Moment hierarchy for a Kitaev-type model in a field on the honeycomb lattice, K = −1, h = 0.4

Spins 1/2 with Pauli matrices σ = (X, Y, Z) sit on the infinite honeycomb lattice. Its 2D cell has six sites (A1 to A6), and A4(0,−1) is A4 shifted by (0,−1) cells. Each cell's nine bonds are equivalent, with K = −1: x-bonds A1–A2, A3–A4, A5–A6; y-bonds A1–A4(0,−1), A2–A5(1,−1), A3–A6(1,0); z-bonds A1–A6, A2–A3, A4–A5.
H = Σ K σᵞᵢσᵞⱼ − h Σ (Xᵢ + Yᵢ + Zᵢ) counts each bond once, with h = 0.4. Here γ is the bond's own axis. Bound the ground-state energy per site, e.

Bounds and proved ranges are rounded outwards (lower ends down, upper ends up). Gaps and percentages come from the printed numbers.

Let k be the mean of ⟨σᵞσᵞ⟩ over the bonds and m that of ⟨X + Y + Z⟩ over the sites. Then e = −1.5 k − 0.4 m. A symmetry that permutes the bonds' axes permutes X, Y and Z with them, by a rotation that includes time reversal if the permutation is odd. Squares give a first bound. Products are symmetrized, so that anticommuting strings cancel, and a string outside H is bounded by ±1.
Call A1 site 0 and A2, A4(0,−1), A6 sites 1 to 3, with T₁ = X₀X₁+Y₀Y₂+Z₀Z₃ and T₂ = X₀+Y₀+Z₀. For V = −2.81 + 0.87 T₁ + T₂,
  0 ≤ V² = 7.8961 − 4.8894 T₁ − 5.62 T₂ + 0.7569 T₁² + 1.74 T₁T₂ + T₂².
On average T₁ = 3k, T₂ = m, T₁² = 3, T₁T₂ = m and T₂² = 3, so −14.6682 k − 3.88 m ≥ −13.1668.
Multiplying by 0.1023 gives e ≥ −1.34697 + R, with the remainder R = 0.00056 k − 0.00308 m (rounded away from zero). Since k ≥ −1 and m ≤ 3, R ≥ −0.0098. So e ≥ −1.3568.

Any state bounds e from above. These repeat a unit along the given cell vectors, perhaps with commuting or disjoint gates on top, so that interval arithmetic can evaluate them on the infinite lattice.
optimized unit | repeated by | e ≤
six unentangled spins | (1,0) (0,1) | −1.1928
six spins with 9 commuting gates exp(−iθSᶻSᶻ), one a bond, in local axes | (1,0) (0,1) | −1.3052
one 12-site cluster | (1,0) (1,−2) | −1.2854
one 16-site and one 8-site cluster joined by four 4-site and one 3-site gate | (2,0) (0,2) | −1.3129

The matrix ⟨P†Q⟩ over any list of operators is positive semidefinite in every state. A ground state averaged over symmetries keeps its energy, so entries can be equated under translations and 36 point operations. Optimizing over the remaining entries, or moments, is a semidefinite program, whose dual certificate is verified in interval arithmetic. The list is centred on A1, with 1 included, and reach is the sum of an operator's sites' distances from the centre, in bonds. For example, with A1, A2, A4(0,−1), A6 as sites 0 to 3, the matrix's real part includes
P \ Q | X₀ | X₁ | iY₀ | iY₀Z₃ | iZ₀Y₂
X₀ | 1 | k | −(1/3)m | −k | k
X₁ | k | 1 | 0 | 0 | 0
iY₀ | −(1/3)m | 0 | 1 | (1/3)m | 0
iY₀Z₃ | −k | 0 | (1/3)m | 1 | 0
iZ₀Y₂ | k | 0 | 0 | 0 | 1

rung | operators added (how many) | moments | e ≥ | relative gap to −1.3129 | uncertified k, m | seconds
1 | X, Y, Z to reach 1 (12); H's own bond strings to reach 1 (3) | 15 | −1.3431 | 2.3% | 0.49, 1.51 | <0.1
2 | X, Y, Z to reach 2 (30) | 42 | −1.3349 | 1.7% | 0.49, 1.50 | <0.1
3 | other Pauli strings on bonds to reach 1 (24) | 101 | −1.3260 | 1.0% | 0.48, 1.53 | 0.1
4 | products of spins two steps apart to reach 2 (81) | 370 | −1.3210 | 0.62% | 0.47, 1.54 | 1
5 | X, Y, Z to reach 3 (57); H's own bond strings to reach 3 (9); three-spin products to reach 2 (81) | 1035 | −1.3175 | 0.35% | 0.46, 1.56 | 8
Three-spin products live on connected triples.

Starting from rung 4's −1.3210, each group of operators is either dropped or extended by one shell, and the extensions' gains were used to choose rung 5:
operators | e ≥ if dropped | next reach (how many) | moments | e ≥ if extended
X, Y, Z | −1.3259 | 3 (57) | 619 | −1.3195
H's own bond strings | −1.3214 | 3 (9) | 426 | −1.3200
other Pauli strings on bonds | −1.3290 | 3 (72) | 881 | −1.3180
products of spins two steps apart | −1.3260 | not run | – | –
three-spin products | absent | 2 (81) | 370 | −1.3197
Dropping other Pauli strings on bonds costs most, 0.008 or 99% of that rung's gap. Of the extensions that were run, that of other Pauli strings on bonds gains most, 0.003 or 37% of that rung's gap.

Rung 5 raises the −1.3568 worked out above to −1.3175, with a separate certificate that isn't printed. So −1.3175 ≤ e ≤ −1.3129, which is 0.1201 to 0.1247 below the unentangled state's −1.1928. Diagonalizing 12 sites with periods (1,0) (1,−2) gives an uncertified −1.3169. Minimizing and maximizing a mean under rung 4 and e ≤ −1.3129 bounds it too.
symmetry-averaged mean | rung 5, uncertified | best trial state | proved range
k | 0.462 | 0.453 | 0.440 to 0.496
m | 1.560 | 1.584 | 1.424 to 1.630

At other values of h, rung 4 and a state with commuting gates, its repeating unit and angles chosen afresh for each row, give these bounds, beside the rung's uncertified means:
h | e ≥ | e ≤ | relative gap | k | m
0 | −0.8661 | −0.7204 | 20% | 0.58 | 0.00
0.2 | −1.0335 | −0.9893 | 4.5% | 0.52 | 1.27
0.6 | −1.6390 | −1.6314 | 0.47% | 0.44 | 1.62
0.8 | −1.9678 | −1.9635 | 0.22% | 0.43 | 1.66
1.2 | −2.6395 | −2.6377 | 0.068% | 0.41 | 1.69